The ground-state spin of spins 5/2 on a 15-site fragment of the face-centred cubic lattice

All 15 sites have spin s = 5/2. H = Σ J Sᵢ·Sⱼ over 36 bonds:
J = 1 on 1–3, 1–5, 1–7, 1–8, 1–10, 2–4, 2–6, 2–8, 2–9, 2–11, 3–7, 3–10, 4–9, 4–11, 5–7, 5–8, 5–12, 5–14, 6–8, 6–9, 6–13, 6–15, 7–10, 7–12, 7–14, 8–10, 8–11, 8–14, 8–15, 9–11, 9–13, 9–15, 10–14, 11–15, 12–14, 13–15
Without diagonalizing, which total spin from 1/2 to 75/2 has the least energy E(S)? M is the total Sᶻ.

Bounds are rounded outwards (lower ones down, upper ones up). Differences and the percentage come from the printed bounds.

Lieb–Mattis fails on the loop 1–3–7–1, with its 3 antiferromagnetic bonds. A best collinear state turns 3…9 down and frustrates 12 bonds, for an energy −225 + 2×75 = −75 and |M| = 5/2. Others tie with it at |M| = 15/2. A matrix-product state certifies E(1/2) ≤ −103.31. Any sector with a lower bound above that is out.

Split H − 4M into solvable pieces, whose minima add up to a lower bound. S(A) sums the spins on the sites A. M′ is a piece's own M:
  0.5 S(1,5,8)² − M′ is least at spin 1/2: 0.5×0.75 − 1×(1/2) = −0.125; likewise S(2,6,8)², S(8,10,14)² and S(8,11,15)²
  0.5 S(1,3,7,10)² − 3M′ is least at spin 2: 0.5×6 − 3×2 = −3; likewise S(2,4,9,11)², S(5,7,12,14)² and S(6,9,13,15)²
The pieces' fields total 3 + 1 = 4 on 1, 2, 5, 6, 10, 11, 14, 15; 3 on 3, 4, 12, 13; 2×3 = 6 on 7, 9; 4×1 = 4 on 8. The field missing or in excess on single spins costs at most 4×1×(5/2) + 2×2×(5/2) = 20. Subtract the squares' s(s+1) terms, 122.5. The sum is −4×0.125 − 4×3 − 20 − 122.5 = −155, so at M = S, E(S) ≥ −155 + 4S. That reaches −103.31 at S ≈ 12.92, and excludes S ≥ 27/2.

A moment bound minimizes ⟨H⟩ requiring only ⟨O†O⟩ ≥ 0 for spin polynomials O of a given degree (at degree 3, scalars and vectors on connected sites), and that S² acts as S(S+1) in the moments used. Optimality adds two facts about a sector's lowest state: ⟨[H, Sᵢ·Sⱼ×Sₖ]⟩ = 0, and ⟨[O, [H, O]]⟩ ≥ 0 for O = Σ c Sᵢ·Sⱼ. Certified bounds on E(S) (costs are for S = 1/2), with a dash where one wasn't run:
S | multiplets | degree 1 (17 moments, <0.1 s) ≥ | degree 2 (454, 0.4 s) ≥ | + optimality (454, 0.7 s) ≥ | + degree 3 (2630, 9 s) ≥ | trial ≤
1/2 | 6.1×10⁸ | −122.51 | −106.35 | −106.02 | −104.56 | −103.31
3/2 | 1.2×10⁹ | −122.51 | −106.35 | −106.06 | −104.58 | −103.15
5/2 | 1.7×10⁹ | −122.51 | −106.31 | −106.01 | −104.56 | −103.15
7/2 | 2.1×10⁹ | −122.51 | −106.12 | −105.79 | −104.42 | −103.17
9/2 | 2.3×10⁹ | −122.51 | −105.70 | −105.32 | −104.07 | −102.98
11/2 | 2.5×10⁹ | −122.37 | −104.96 | −104.57 | −103.41 | −102.44
13/2 | 2.5×10⁹ | −121.86 | −103.86 | −103.48 | −102.40 | –
15/2 | 2.5×10⁹ | −120.99 | −102.40 | – | – | –
17/2 | 2.3×10⁹ | −119.76 | −100.57 | – | – | –
19/2 | 2.1×10⁹ | −118.18 | −98.38 | – | – | –
21/2 | 1.8×10⁹ | −116.24 | −95.81 | – | – | –
23/2 | 1.5×10⁹ | −113.95 | −92.87 | – | – | –
25/2 | 1.3×10⁹ | −111.31 | −89.56 | – | – | –
The spins not listed are already excluded.

Degree 1 removes none; degree 2 removes S = 15/2 to 25/2; optimality removes none; degree 3 removes S = 13/2. E(1/2) is enclosed to 1.25 (1.2% of 103.31). The bounds don't decide among S = 1/2 to 11/2. The trial energy for S = 7/2 is 0.14 above that for 1/2, and E(7/2) is enclosed to 1.25.

Uncertified, symmetrized ⟨Sᵢ·Sⱼ⟩ at S = 1/2 in the last relaxation (trial state in brackets), for one bond of each symmetry class: −3.13 (−2.47) on 1–3, −4.29 (−4.12) on 1–5, −2.00 (−1.51) on 1–7, −3.14 (−3.14) on 1–8, −2.42 (−3.60) on 1–10, −2.90 (−3.89) on 3–7.